Densest packings on the maple-leaf lattice that avoid given separations

The infinite maple-leaf lattice consists of the integer points (x, y) with x + 3y not divisible by 7, with metric R² = x² + xy + y². Each site has an occupation n = 0 or 1. Pairs fall into symmetry classes, and no two particles may form a pair of an excluded class.

class | R² | example | pairs per site
1 | 1 | (1,0) to (2,0) | 1
1′ | 1 | (1,0) to (0,1) | 1
2 | 3 | (−1,0) to (0,1) | 1
2″ | 3 | (1,0) to (0,2) | 1/2
3′ | 4 | (0,1) to (2,1) | 1

Bound the greatest density θ of this hard-core gas, over all configurations, when the excluded classes are {1, 2}, {1, 1′, 2}, {1, 1′, 2, 2″} or {1, 1′, 2, 2″, 3′}.

An inequality that holds in every state of a small cluster can be averaged over all the cluster's symmetry images. That makes it a linear constraint on θ = ⟨n⟩ and on each class's P = ⟨nᵢnⱼ⟩ in any configuration, periodic or not. Below, a, b, c, … are the values on a cluster's sites, in order, and brackets give the classes of their pairs.

Excluding {1, 2}.
On the pair a (1,0), b (2,0) [excluded], ⟨(1−a)(1−b)⟩ = 1 − 2θ ≥ 0. Hence θ ≤ 1/2.
On the equilateral triangle a (1,0), b (2,0), c (1,1) [all pairs excluded], only one particle fits, so 1 − 3θ ≥ 0. Hence θ ≤ 1/3.
With particles only where 2x − y ≡ 4, 5 mod 7 (6-site cell), θ = 1/3 is attained.

Excluding {1, 1′, 2}. The bound θ ≤ 1/3 still holds.
With particles only where 2x − y ≡ 1, 6 mod 7 (6-site cell), θ = 1/3 is attained.

Excluding {1, 1′, 2, 2″}.
On a (1,−1), b (1,0), c (2,0), d (0,1), e (1,1), f (0,2) [ab, ac, ad, bc, bd, be, bf, ce, df, ef excluded], ⟨c(1−d)(1−f) + (1−b)(1−c)(1−e)(1−f) + (1−a)(1−b)(1−c)(1−d)⟩ = 2 − 7θ ≥ 0. Hence θ ≤ 2/7.
With particles only where 3x − 5y ≡ 1, 2, 5, 6, 12, 18, 22, 24, 32, 34, 38, 44 mod 49 (42-site cell), θ = 2/7 is attained.

Excluding {1, 1′, 2, 2″, 3′}.
On (2,0), (0,1), (1,1) [ac excluded; bc in a further class 1″, with R² = 1; ab in a further class 2′, with R² = 3], the integer N = a−b+c has ⟨N⟩ = θ and ⟨N²⟩ = 3θ − 2P₁″ − 2P₂′, so N(N−1) ≥ 0 gives θ − P₁″ − P₂′ ≥ 0. On a (1,0), b (0,1), c (1,1), d (2,1), e (0,2) [ab, ac, ae, bd, be, cd, ce, de excluded; bc in 1″; ad in 2′], N = a+b+c+d+e has ⟨N⟩ = 5θ and ⟨N²⟩ = 5θ + 2P₁″ + 2P₂′, so (N−1)(N−2) ≥ 0 gives 1 − 5θ + P₁″ + P₂′ ≥ 0. Adding these two cancels P₁″ and P₂′ and leaves 1 − 4θ ≥ 0. Hence θ ≤ 1/4.
With particles only at (0,−1), (2,0), (0,1), (3,1), (5,1), (0,4), with periods (6,−2), (2,4) (24-site cell), θ = 1/4 is attained.

excluded classes | sites in the largest cluster that the bound uses | upper bound | packing's density | gap relative to that density
{1, 2} | 3 | 1/3 | 1/3 | 0
{1, 1′, 2} | 3 | 1/3 | 1/3 | 0
{1, 1′, 2, 2″} | 6 | 2/7 | 2/7 | 0
{1, 1′, 2, 2″, 3′} | 5 | 1/4 | 1/4 | 0